A one-dimensional complex A₂B with contact forces

The real line holds two bosons A of mass 5 and charge −1 and one particle B of mass 2 and charge 2. H = Σpᵢ²/2mᵢ + Σgᵢⱼδ(xᵢ − xⱼ) over three pairs (ħ = 1), with the charges' products g(AA) = 1 and g(AB) = −2. Is A₂B stable, and where is the bottom E of its spectrum?

Decimal bounds, including those on the margin of stability, are rounded outwards (lower ones down, upper ones up). Percentages come from the printed bounds.

A pair of reduced mass μ has the cusp exp(−κ|x|), with κ = −μg: κ(AA) = −1 × 5/2 = −5/2 and κ(AB) = 2 × 10/7 = 20/7. So AB is bound at −½ × 20/7 × 2 = −20/7.

Hall–Post: the internal kinetic energy is the sum of the pairs' relative ones with weights (mᵢ + mⱼ)/12, and each weight divides that pair's energy. Dropping the AA repulsion leaves E ≥ −2 × (20/7)/(7/12) = −480/49 ≥ −9.7960.

Barta: E is at least the least Hψ/ψ of any positive ψ. The product ψ of the three cusps cancels every δ, and decays in each gap at the rate a = Σκ of the pairs spanning it. With vᵢ = −∂ᵢ ln ψ/mᵢ, the two orderings up to reflection have
ordering | a | v | Hψ/ψ = −Σ½mv² | probability
AAB | 5/14, 40/7 | −1/14, −15/14, 20/7 | −5/392 − 1125/392 − 400/49 = −2165/196 | 1/9
ABA | 5/14, 5/14 | −1/14, 0, 1/14 | −5/392 − 5/392 = −5/196 | 8/9
The least value, in AAB, proves E ≥ −2165/196 ≥ −11.0460. The probabilities go as 1/Πa, halved for ABA with no separate mirror image, and averaging gives E ≤ −5/4 = −1.2500.

The v need not be a gradient. Squaring ∂ᵢ + mᵢvᵢ proves E ≥ −max Σ½mv² whenever the separation speeds of two neighbours, before and after their exchange, add up to at least −2g: −2 for AA and 4 for AB. The optimum rounds to this, with v reversed and negated in mirror images.
ordering | v | Σ½mv²
AAB | 0, −0.83, 2.07 | 6.00715
ABA | −1.1, 0, 1.1 | 6.05
In AAB, for instance, AA has 2 × (−0.83) = −1.66 and AB has 2.9 + 1.1 = 4 with ABA. Hence E ≥ −6.05.

For an upper bound, let the rate in a gap depend freely on the two groups that it separates: a = 2.6 for A–AB and 4.9 for B–A₂.
ordering | probability | v | Σ½mv² | contacts Σga
AAB | 0.5149 | −0.52, −0.46, 2.45 | 7.208 | 2.6 − 9.8 = −7.2
ABA | 0.4851 | −0.52, 0, 0.52 | 1.352 | −5.2 − 5.2 = −10.4
The unrounded entries give E ≤ −4.3857, and sums of 3, 8 and 24 such functions, with identical particles told apart and then symmetrized, give −4.6799, −4.7492 and −4.7598 (0.88 s).

Against E ≤ −4.7598, relative gaps are 106% for Hall–Post, 132% for Barta and 26% for the unrounded v, whose bound is −6.0189 (9 ms). Dropping the AA repulsion lowers that to −6.724. Uncertified, the optimum's multipliers (and the trial state) give probability 0.726 (0.575) to AAB and 0.274 (0.425) to ABA, while ⟨δ⟩ is under 0.01 (1.08) for AA and 3.01 (2.65) for AB.

Thresholds are −20/7 for A + AB and 0 for B + A₂. So A₂B is stable, by at least 1.9026 and at most 3.1618, against A + AB.